Bound states of a waveguide junction with four leads

· · A · · · · ·
← B C · · · · ·
· D E F · · · ·
· · G H I · · ↑
· J K · L M N O
P Q · · ↓ · · ·
· ↓ · · · · · ·

The lettered columns are 1, 1, 3, 2, 2, 2, 1 and 1 wide, and the rows, from the top, 3, 3, 1, 1, 2 and 1 high. Each arrow continues its row or column to infinity. With hard walls, bound the eigenvalues λₙ of −∇² below the continuum.

Bounds are rounded outwards (lower ones down, upper ones up). Gaps and binding energies come from the printed numbers.

The leads are 1, 2 and 3 wide, so the continuum's edge is π²/9 = 1.096623. Hersch's method gives each shared border its own number p, and adds p∫ψ² over that border to the energy on one side and −p∫ψ² on the other, which changes nothing in total. Each piece then separates into intervals with these Robin coefficients at their ends (∞ at walls), and λ₁ is at least the lowest piece's level. The table gives each interval's two coefficients and its ground state, with rounded constants and coordinates measured within the piece, and adds up the exact levels, each rounded down.

piece | x ends: ground state | y ends: ground state | level ≥
A | (∞, ∞): sin(πx/3) | (−0.68, ∞): sinh(0.654(3−y)) | 1.096 − 0.428 = 0.668
B | (0.66, −0.39): sin(0.108x + 0.16) | (0.95, ∞): sin(0.812(3−y)) | 0.011 + 0.658 = 0.669
C | (0.39, ∞): sin(0.694(3−x)) | (0.11, 0.68): sin(0.423(3−y) + 0.56) | 0.481 + 0.178 = 0.659
D | (∞, −0.82): sin(0.722x) | (∞, −0.95): sin(0.385y) | 0.520 + 0.148 = 0.668
E | (0.82, 1.37): sin(0.668(3−x) + 0.45) | (0.4, −0.11): cos(0.473y − 0.70) | 0.446 + 0.224 = 0.670
F | (−1.37, ∞): sinh(1.36(2−x)) | (0.02, ∞): sin(1.58(1−y)) | −1.845 + 2.507 = 0.662
G | (∞, 1.33): sin(0.856x) | (0.54, −0.4): sinh(0.269y + 0.55) | 0.733 − 0.073 = 0.660
H | (−1.33, 1.82): sinh(1.33(2−x) + 0.93) | (∞, −0.02): sin(1.56y) | −1.764 + 2.427 = 0.663
I | (−1.82, ∞): sinh(1.82(2−x)) | (0.89, ∞): sin(1.99(1−y)) | −3.304 + 3.964 = 0.660
J | (∞, −1.33): sinh(1.03x) | (2.32, ∞): sin(1.31(2−y)) | −1.058 + 1.724 = 0.666
K | (1.33, ∞): sin(0.856(3−x)) | (∞, −0.54): sinh(0.247y) | 0.733 − 0.061 = 0.672
L | (∞, 1.34): sin(1.20x) | (1.34, −0.89): sinh(0.879y + 0.79) | 1.451 − 0.773 = 0.678
M | (−1.34, 1.34): exp(−1.34x) | (∞, ∞): sin(πy/2) | −1.796 + 2.467 = 0.671
N | (−1.34, 1.36): sinh(1.34(1−x) + 2.4) | (∞, ∞): sin(πy/2) | −1.792 + 2.467 = 0.675
O | (−1.36, ∞): sinh(1.08(1−x)) | (∞, 3.03): sin(1.36y) | −1.161 + 1.849 = 0.688
P | (∞, −3.04): sinh(3.03x) | (∞, ∞): sin(πy) | −9.155 + 9.869 = 0.714
Q | (3.04, ∞): sin(2.46(1−x)) | (3.03, −2.32): sinh(2.31y + 1.0) | 6.056 − 5.355 = 0.701

The leads at O and Q, with p = −3.03, have π² − 3.03² ≥ 0.688, the lead at B, with p = −0.66, has π²/9 − 0.66² ≥ 0.661 and the lead at L, with p = −1.34, has π²/4 − 1.34² ≥ 0.671. So λ₁ ≥ 0.659.

Cutting off a lead 1.5 widths down with a Robin wall of coefficient κ leaves a tail that costs at least its threshold minus κ². So λₙ is at least the smaller of that and the cut region's n-th level, which finite elements bound by Lehmann–Goerisch. The same functions, with tails that decay at the rate κ, give upper bounds. Binding is the edge minus the upper bound.

n | widest lead's κ | lower | upper | binding/edge | gap/binding
1 | 0.59 | 0.748340 | 0.748351 | 31.8% | 0.0032%

Neumann cuts at the arrows' tails (Robin ones in narrower leads) leave level 2 at or above 1.236, so exactly one level lies below the edge. The maps give the trial probabilities in percent (uncertified).

n = 1, with 6% in the leads:
 ·  ·  4  ·  ·  ·  ·  ·
 · 13 54  ·  ·  ·  ·  ·
 ·  1 14 <1  ·  ·  ·  ·
 ·  ·  6 <1 <1  ·  ·  ·
 · <1  2  · <1 <1 <1 <1
<1 <1  ·  ·  ·  ·  ·  ·